Which solvable potential comes closest to a sum of two powers in two dimensions?

In the continuum in two dimensions, H = −∇² + V(r) (ħ = 1, mass ½), with V(r) = r^(1/3) − 15/r. With n radial nodes, bound the levels (n = 0, m = 0), (n = 0, |m| = 1), (n = 1, m = 0) and (n = 1, |m| = 1) by pointwise comparison with solvable potentials. Errors, in brackets, are relative to the kinetic energy.

Bounds are rounded outwards (lower ones down, upper ones up). Errors and the gap come from the printed numbers.

Let U be V plus the centrifugal term. If U − W ≥ c everywhere, min–max puts each level above c plus W's level, and U − W ≤ c puts it below. Each c is proved in interval arithmetic, for rounded parameters. Only some of the forms tried are listed. On each side the last is the best, leaving aside any that barely improves on a simpler one. Errors are measured from the middle of the node count's interval.

For n = 0, m = 0, U = r^(1/3) − 15/r − 0.25/r², and a validated node count gives −224.62 < E < −224.61, with a kinetic energy near 225.
- The Coulomb form, W = s(s − 1)/r² − b/r, has the level −b²/(2n + 2s)². With s = 0.5 and b = 15.1: W = −0.25/r² − 15.1/r and U − W ≥ 0.98, tightest at r ≈ 0.40. Adding −(15.1/1)² ≈ −228.01 gives E ≥ −227.1 (1.1%).
- From below, the search found no gain from moving s away from 0.5 in the Coulomb form.
- The oscillator form, W = s(s − 1)/r² + b²r², has the level b(4n + 2s + 1). With s = 0.5 and b = 55.4: W = −0.25/r² + 3069.16r² and U − W ≤ −166.5, tightest at r ≈ 0.13. Adding 55.4·2 ≈ 110.8 gives E ≤ −55 (75%).
- From above, the search found no gain from moving s away from 0.5 in the oscillator form.
The gap is 76%. This is how far the two best curves lie from U:
r | 0.0072 | 0.023 | 0.056 | 0.11 | 0.19
probability inside r | 2% | 15% | 50% | 84% | 98%
Coulomb, below | 13 | 4 | 1 | 0.4 | 0.1
oscillator, above | 1917 | 487 | 111 | 7 | 23

For n = 0, |m| = 1, U = r^(1/3) − 15/r + 0.75/r², and a validated node count gives −24.2843 < E < −24.2842, with a kinetic energy near 25.2.
- Coulomb, with s = 1.5 and b = 15.1: W = 0.75/r² − 15.1/r and U − W ≥ 0.9867, tightest at r ≈ 0.40. Adding −(15.1/3)² ≈ −25.3344 gives E ≥ −24.348 (0.25%).
- Oscillator, with s = 1.5 and b = 7.19: W = 0.75/r² + 51.6961r² and U − W ≤ −42.01, tightest at r ≈ 0.53. Adding 7.19·4 ≈ 28.76 gives E ≤ −13.2 (44%).
- The trigonometric Rosen–Morse form, W = s(s − 1)α²/sin²(αr) − bα cot(αr), has the level −b²/(2n + 2s)² + α²(n + s)² inside a wall at π/α. With α = 0.29, s = 1.5 and b = 15: W = 0.063075/sin²(0.29r) − 4.35 cot(0.29r) and U − W ≤ 0.5716, tightest at r ≈ 0.70. Adding 0.435² − (15/3)² ≈ −24.8108 gives E ≤ −24.239 (0.18%).

For n = 1, m = 0, U = r^(1/3) − 15/r − 0.25/r², and a validated node count gives −24.244 < E < −24.243, with a kinetic energy near 25.3.
- Coulomb, with s = 0.5 and b = 15.1: W = −0.25/r² − 15.1/r and U − W ≥ 0.986, tightest at r ≈ 0.40. Adding −(15.1/3)² ≈ −25.334 gives E ≥ −24.35 (0.42%).
- Trigonometric Rosen–Morse, with α = 0.074, s = 1 and b = 16.2: W = −1.1988 cot(0.074r) and U − W ≤ 2.19, tightest at r ≈ 0.46. Adding 0.148² − (16.2/4)² ≈ −16.38 gives E ≤ −14.1 (40%).

For n = 1, |m| = 1, U = r^(1/3) − 15/r + 0.75/r², and a validated node count gives −7.9650 < E < −7.9649, with a kinetic energy near 9.34.
- Coulomb, with s = 1.5 and b = 15.3: W = 0.75/r² − 15.3/r and U − W ≥ 1.2986, tightest at r ≈ 0.92. Adding −(15.3/5)² ≈ −9.364 gives E ≥ −8.07 (1.1%).
- Oscillator, with s = 1.5 and b = 0.985: W = 0.75/r² + 0.970225r² and U − W ≤ −10.12, tightest at r ≈ 2.0. Adding 0.985·8 ≈ 7.880 gives E ≤ −2.24 (61%).
- Trigonometric Rosen–Morse, with α = 0.22, s = 1.5 and b = 15: W = 0.0363/sin²(0.22r) − 3.3 cot(0.22r) and U − W ≤ 0.7669, tightest at r ≈ 1.6. Adding 0.55² − (15/5)² ≈ −8.6975 gives E ≤ −7.930 (0.37%).

By these comparisons, the step from (n = 0, |m| = 1) up to (n = 1, m = 0) is between −1 and 11, which leaves their order open.